Order of two Bloch levels at S in an orthorhombic lattice with space group Pnnn

A particle in the infinite continuum has H = −∇² + V, with

V = 0.5 C₁ + 0.5 C₂ + 0.5 C₃
C₁ = sin y sin z
C₂ = cos x cos y cos z
C₃ = sin x sin y cos 2z

The coordinates are the phases bᵢ·r of the cell's reciprocal basis, so ∇² = ∂x² + 1.5∂y² + 0.5∂z², with energies in units of ħ²b₁²/2m. Reciprocal vectors G = (h, j, l) have integer entries, and |G|² = h² + 1.5j² + 0.5l².

At Bloch vector k = (1/2, 1/2, 0), sector A is even under (x, y, z) → (−x + π, −y + π, z), and odd under (x + π, y + π, −z). Sector B is odd under (−x + π, y, −z + π) and (−x + π, −y + π, z). Bound their lowest levels, E_A and E_B, and Δ = E_B − E_A.

Bounds are rounded outwards (lower ones down, upper ones up), and each term in a sum's upper bound is rounded up. Percentages, and bounds on Δ for this V, come from the printed numbers.

Term by term V ≥ −(0.5×1 + 0.5×1 + 0.5×1) = −1.5, and subdividing the cell proves V ≥ v = −1.01.

Sector A has symmetrized waves of kinetic energy 0.625, 1.125, 1.125, …, of which eleven are needed.

function | kinetic energy t | mean square
f₁ = sin(x/2 + y/2) | 0.625 | 1/2
f₂ = sin(x/2 + y/2) cos z | 1.125 | 1/4
f₃ = cos(x/2 − y/2) sin z | 1.125 | 1/4
f₄ = sin(x/2 + y/2) cos 2z | 2.625 | 1/4
f₅ = sin(3x/2 − y/2) cos z | 3.125 | 1/4
f₆ = cos(x/2 + 3y/2) sin z | 4.125 | 1/4
f₇ = sin(x/2 − 3y/2) cos z | 4.125 | 1/4
f₈ = sin(3x/2 − y/2) cos 2z | 4.625 | 1/4
f₉ = sin(x/2 − 3y/2) cos 2z | 5.625 | 1/4
f₁₀ = sin(3x/2 + 3y/2) cos z | 6.125 | 1/4
f₁₁ = sin(3x/2 + 3y/2) cos 2z | 7.625 | 1/4

C₁f₁ = (1/2) f₃ − (1/2) f₆
C₂f₁ = −(1/4) f₂ + (1/4) f₅ − (1/4) f₇ + (1/4) f₁₀
C₃f₁ = (1/4) f₄ + (1/4) f₈ − (1/4) f₉ − (1/4) f₁₁
Vf₁ = −0.125 f₂ + 0.25 f₃ + 0.125 f₄ + 0.125 f₅ − 0.25 f₆ − 0.125 f₇ + 0.125 f₈ − 0.125 f₉ + 0.125 f₁₀ − 0.125 f₁₁

So f₁ has energy θ = 0.625, and squared couplings (after normalization) w₂ = 0.125²/2 = 0.0078125, w₃ = 0.25²/2 = 0.03125, w₄ = 0.125²/2 = 0.0078125, w₅ = 0.125²/2 = 0.0078125, w₆ = 0.25²/2 = 0.03125, w₇ = 0.125²/2 = 0.0078125, w₈ = 0.125²/2 = 0.0078125, w₉ = 0.125²/2 = 0.0078125, w₁₀ = 0.125²/2 = 0.0078125 and w₁₁ = 0.125²/2 = 0.0078125. W = V − v is nonnegative with mean 1.01 in f₁, so Cauchy–Schwarz gives W ≥ |Wf₁⟩⟨Wf₁|/⟨f₁, Wf₁⟩ (Aronszajn). This rank-one term lifts the lowest level of −∇² + v from −0.385 to at least E, for any E between that and the next level, 0.115, at which Σ w/(t + v − E) ≤ 1.01²/(E + 0.385) − 1.01. At E = 0.08 the left side is 0.0390625/0.035 + 0.0078125/1.535 + 0.0078125/2.035 + 0.0390625/3.035 + 0.0078125/3.535 + 0.0078125/4.535 + 0.0078125/5.035 + 0.0078125/6.535 ≤ 1.117 + 0.006 + 0.004 + 0.013 + 0.003 + 0.002 + 0.002 + 0.002 = 1.149 and the right is at least 1.183, so E_A ≥ 0.08. V averages −0.0625 in f₃, so f₁ + u f₃ has energy (0.625 + 0.25 u + 0.53125 u²)/(1 + 0.5 u²), and u = −0.5 gives E_A ≤ 0.57.

Sector B starts at t = 0.625, 1.125, 1.125, …, of which eleven are needed.

function | t | mean square
g₁ = cos(x/2 + y/2) − sin(x/2 − y/2) | 0.625 | 1
g₂ = cos(x/2 + y/2) cos z + sin(x/2 − y/2) cos z | 1.125 | 1/2
g₃ = cos(x/2 + y/2) sin z − sin(x/2 − y/2) sin z | 1.125 | 1/2
g₄ = cos(x/2 + y/2) cos 2z − sin(x/2 − y/2) cos 2z | 2.625 | 1/2
g₅ = sin(3x/2 + y/2) cos z − cos(3x/2 − y/2) cos z | 3.125 | 1/2
g₆ = sin(x/2 + 3y/2) sin z − cos(x/2 − 3y/2) sin z | 4.125 | 1/2
g₇ = sin(x/2 + 3y/2) cos z + cos(x/2 − 3y/2) cos z | 4.125 | 1/2
g₈ = sin(3x/2 + y/2) cos 2z + cos(3x/2 − y/2) cos 2z | 4.625 | 1/2
g₉ = sin(x/2 + 3y/2) cos 2z − cos(x/2 − 3y/2) cos 2z | 5.625 | 1/2
g₁₀ = cos(3x/2 + 3y/2) cos z − sin(3x/2 − 3y/2) cos z | 6.125 | 1/2
g₁₁ = cos(3x/2 + 3y/2) cos 2z + sin(3x/2 − 3y/2) cos 2z | 7.625 | 1/2

C₁g₁ = (1/2) g₃ + (1/2) g₆
C₂g₁ = (1/4) g₂ − (1/4) g₅ + (1/4) g₇ + (1/4) g₁₀
C₃g₁ = −(1/4) g₄ + (1/4) g₈ − (1/4) g₉ − (1/4) g₁₁
Vg₁ = 0.125 g₂ + 0.25 g₃ − 0.125 g₄ − 0.125 g₅ + 0.25 g₆ + 0.125 g₇ + 0.125 g₈ − 0.125 g₉ + 0.125 g₁₀ − 0.125 g₁₁

Here θ = 0.625, and w₂ = 0.125²/2 = 0.0078125, w₃ = 0.25²/2 = 0.03125, w₄ = 0.125²/2 = 0.0078125, w₅ = 0.125²/2 = 0.0078125, w₆ = 0.25²/2 = 0.03125, w₇ = 0.125²/2 = 0.0078125, w₈ = 0.125²/2 = 0.0078125, w₉ = 0.125²/2 = 0.0078125, w₁₀ = 0.125²/2 = 0.0078125 and w₁₁ = 0.125²/2 = 0.0078125. Now W has mean 1.01, and E = 0.08 lies between −0.385 and 0.115. The sum is 0.0390625/0.035 + 0.0078125/1.535 + 0.0078125/2.035 + 0.0390625/3.035 + 0.0078125/3.535 + 0.0078125/4.535 + 0.0078125/5.035 + 0.0078125/6.535 ≤ 1.117 + 0.006 + 0.004 + 0.013 + 0.003 + 0.002 + 0.002 + 0.002 = 1.149, against 1.01²/0.465 − 1.01 ≥ 1.183, so E_B ≥ 0.08. V averages 0.0625 in g₃, so g₁ + u g₃ has energy (0.625 + 0.25 u + 0.59375 u²)/(1 + 0.5 u²), and u = −0.41 gives E_B ≤ 0.58.

So far −0.49 ≤ Δ ≤ 0.5, which leaves the order open. Now let P project on a sector's n functions of least kinetic energy, listed above or not. Ritz's upper bound ignores the rest. Schur's lower bound keeps the couplings to them, but lowers V to −1.01 among them. Aronszajn's lowers W = V + 1.01 ≥ 0 to WP(PWP)⁻¹PW, and also bounds the second level, which Temple's inequality needs.

sector | n | Ritz (upper) | Schur | Aronszajn | Temple | (upper − best lower)/splitting | time
A | 1 | 0.63 | 0.04 | 0.08 | no bound | 2544% | 4 ms
A | 3 | 0.552 | 0.506 | 0.508 | 0.329 | 204% | 3 ms
A | 8 | 0.542 | 0.513 | 0.514 | 0.369 | 130% | 4 ms
A | 18 | 0.5226 | 0.5198 | 0.5198 | 0.4953 | 13% | 5 ms
A | 41 | 0.520258 | 0.520212 | 0.520213 | 0.519372 | 0.21% | 8 ms
A | 93 | 0.52021664 | 0.52021613 | 0.52021613 | 0.52019988 | 0.0024% | 23 ms
A | 213 | 0.52021616 | 0.52021615 | 0.52021615 | 0.52021613 | 4.6×10⁻⁵% | 0.1 s
B | 1 | 0.63 | 0.04 | 0.08 | no bound | 2544% | 4 ms
B | 3 | 0.560 | 0.534 | 0.535 | 0.405 | 116% | 4 ms
B | 8 | 0.556 | 0.537 | 0.537 | 0.431 | 88% | 4 ms
B | 18 | 0.5452 | 0.5412 | 0.5412 | 0.5029 | 19% | 6 ms
B | 41 | 0.541853 | 0.541833 | 0.541833 | 0.541423 | 0.093% | 11 ms
B | 93 | 0.54183554 | 0.54183521 | 0.54183521 | 0.54182326 | 0.0015% | 23 ms

Hence 0.02161905 ≤ Δ ≤ 0.02161939, and A is lower. Among all the levels at this k (uncertified), E_A is shared by bands 1 and 2 and E_B is shared by bands 3 and 4.

First-order perturbation theory gives Δ = 0, missing the splitting. Second order gives 0.625 − 0.0390625/0.5 − 0.0078125/2 − 0.0078125/2.5 − 0.0390625/3.5 − 0.0078125/4 − 0.0078125/5 − 0.0078125/5.5 − 0.0078125/7 ≈ 0.5226 for A, which is provably too high, by about 11% of |Δ|. For B it gives 0.625 − 0.0390625/0.5 − 0.0078125/2 − 0.0078125/2.5 − 0.0390625/3.5 − 0.0078125/4 − 0.0078125/5 − 0.0078125/5.5 − 0.0078125/7 ≈ 0.5226, which is provably too low, by about 89% of |Δ|.

By Hellmann–Feynman, ⟨C⟩ is a level's slope in that term's amplitude. Every term has mean 0 in f₁ and g₁. The means in the converged states are uncertified, and the last column is proved.

term | mean in state A | in state B | Δ without the term
C₁ | −0.28 | −0.20 | [−0.00320, −0.00319]
C₂ | −0.06 | −0.08 | [0.0258, 0.0259]
C₃ | −0.06 | −0.02 | [−0.000001, 0.000001]

Removing C₁ reverses the order.